Closed-form bounds for a C₁₉H₁₃ radical with four hexagons in the Hubbard model

The molecule is C₁₉H₁₃, with the SMILES [CH2]c1cccc2cc3ccc4ccccc4c3cc12. Its 19 carbons, numbered in that order, have one π orbital each, and the 22 bonds are 1–2–…–19, 2–19, 6–19, 8–17 and 11–16. The Hamiltonian is H = −t Σ hᵢⱼ + U Σ nᵢ↑nᵢ↓, where hᵢⱼ = Σσ (c†ᵢσ cⱼσ + h.c.) hops along a bond. Here t = 1 and U = 2, so energies are in units of t.

We bracket E₀, the lowest energy of this finite lattice model with 19 π electrons, from the bond graph and its spectrum. Working figures are rounded, while bounds come from interval arithmetic.

Bounds are rounded outwards (lower ones down, upper ones up), and working figures to the nearest. Gaps and percentages come from the printed bounds.

The graph is bipartite, with the 10 atoms 1, 3, 5, 7, 9, 11, 13, 15, 17 and 19 on one sublattice and nine on the other, so by Lieb's theorem the ground state has spin 1/2. Its adjacency matrix A has one zero eigenvalue, and the others are ±x, where y = x² solves y⁹ − 22y⁸ + 199y⁷ − 968y⁶ + 2782y⁵ − 4877y⁴ + 5176y³ − 3168y² + 996y − 120 = 0. So x = 2.49763, 2.21645, 1.79470, 1.48732, 1.41421, 1.17944, 1.07438, 0.75574 and 0.54738. Dropping the repulsion gives E₀ ≥ −2Σx ≥ −25.935.

At half filling the repulsion equals Σ(nᵢ − 1)². Give each atom all of its repulsion and half of each hop. Its d neighbours act as one orbital with hopping √d/2, so that star's lowest energy is 0.5 − √(0.25 + d). With one of degree 1, 11 of degree 2 and seven of degree 3, E₀ ≥ −0.6181 − 11×1.0000 − 7×1.3028 = −20.7377.

Langer and Mattis's bound splits H − 9.5 by spin, into two copies of Tσ + 0.5Σsᵢ(nᵢσ − ½), where Tσ is one spin's hopping and sᵢ = 2nᵢ,−σ − 1 = ±1 is conserved. With s the diagonal matrix of those signs, each is at least −½tr√(A² + 0.25 − 0.5(As + sA)). Changing sign on one sublattice reverses only the last term, so by concavity it can be dropped:
E₀ ≥ 9.5 − tr√(A² + 0.25) ≈ 9.5 − 2(2.5472 + 2.2721 + 1.8630 + 1.5691 + 1.5000 + 1.2810 + 1.1850 + 0.9062 + 0.7414) − 0.5 = −18.7300, and the certified bound is E₀ ≥ −18.731.

Counting closed walks avoids the eigenvalues. From tr A² = 44, Jensen's inequality gives E₀ ≥ 9.5 − 19√(44/19 + 0.25) ≥ −20.935. The graph has 22 bonds, 32 two-bond paths, 46 three-bond paths, seven three-armed stars and four 6-cycles, so tr A⁴ = 2×22 + 4×32 = 172 and tr A⁶ = 2×22 + 12×32 + 6×46 + 12×7 + 12×4 = 836. The Gauss rule with these moments of y = x² has nodes at the roots of 37y² − 231y + 200, 1.03857 and 5.20468, with weights 13.17509 and 5.82491. It can only overestimate √(y + 0.25), whose fourth derivative is negative, so E₀ ≥ −19.060, which recovers 85% of the 2.204 that Jensen lost.

For upper bounds, let the two spins fill the negative levels of −A with opposite staggered potentials ±Δ. At Δ = 0.2, with ω = √(x² + Δ²), each eigenvalue ±x contributes −x²/ω to the hopping energy and Δ/ω to the total staggered moment.

x | eigenvalues | ω | x²/ω | Δ/ω
2.49763 | 2 | 2.5056 | 2.4897 | 0.0798
2.21645 | 2 | 2.2255 | 2.2074 | 0.0899
1.79470 | 2 | 1.8058 | 1.7837 | 0.1108
1.48732 | 2 | 1.5007 | 1.4741 | 0.1333
1.41421 | 2 | 1.4283 | 1.4003 | 0.1400
1.17944 | 2 | 1.1963 | 1.1628 | 0.1672
1.07438 | 2 | 1.0928 | 1.0563 | 0.1830
0.75574 | 2 | 0.7818 | 0.7305 | 0.2558
0.54738 | 2 | 0.5828 | 0.5141 | 0.3432
0.00000 | 1 | 0.2000 | 0.0000 | 1.0000

The hopping energy is −25.6378, and the moment per atom is m = 0.21084. Each atom's double occupancy is (1 − mᵢ²)/4, and uneven moments only lower the total, so this spin-density wave's repulsion is at most 9.5(1 − m²) ≈ 9.0777, and E₀ ≤ −16.560. A self-consistent unrestricted determinant reaches −16.678, with |n↑ − n↓| = 0.69 (1), 0.36 (3), 0.34 (5), 0.25 (7), 0.23 (2), 0.22 (4), 0.20 (18), 0.16 (19), 0.14 (10), 0.13 (6, 9), 0.12 (17), 0.11 (8), 0.09 (12), 0.08 (14, 15) and 0.07 (11, 13, 16) on the atoms in brackets.

A product of singlets puts the six-electron ground state on the hexagons {2, 3, 4, 5, 6, 19} and {11, 12, 13, 14, 15, 16} (at most −5.4094 each) and the two-electron one on 7–8, 9–10 and 17–18 (1 − √5 = −1.2361 each), and leaves one electron on atom 1. The other seven bonds average to zero, so E₀ ≤ −14.527.

With the unrestricted determinant, −18.731 ≤ E₀ ≤ −16.678, a gap of 12% of that state's binding energy from separate atoms. The ground state is also a trial state at any other U′, with energy E₀ + (U′ − 2)D, where D = Σ⟨nᵢ↑nᵢ↓⟩. Langer and Mattis's bound is −25.935 at U′ = 0 and −11.898 at U′ = 5.5, so (−11.898 + 16.678)/3.5 ≤ D ≤ (−16.678 + 25.935)/2. The mean double occupancy D/19 therefore lies between 0.071 and 0.244.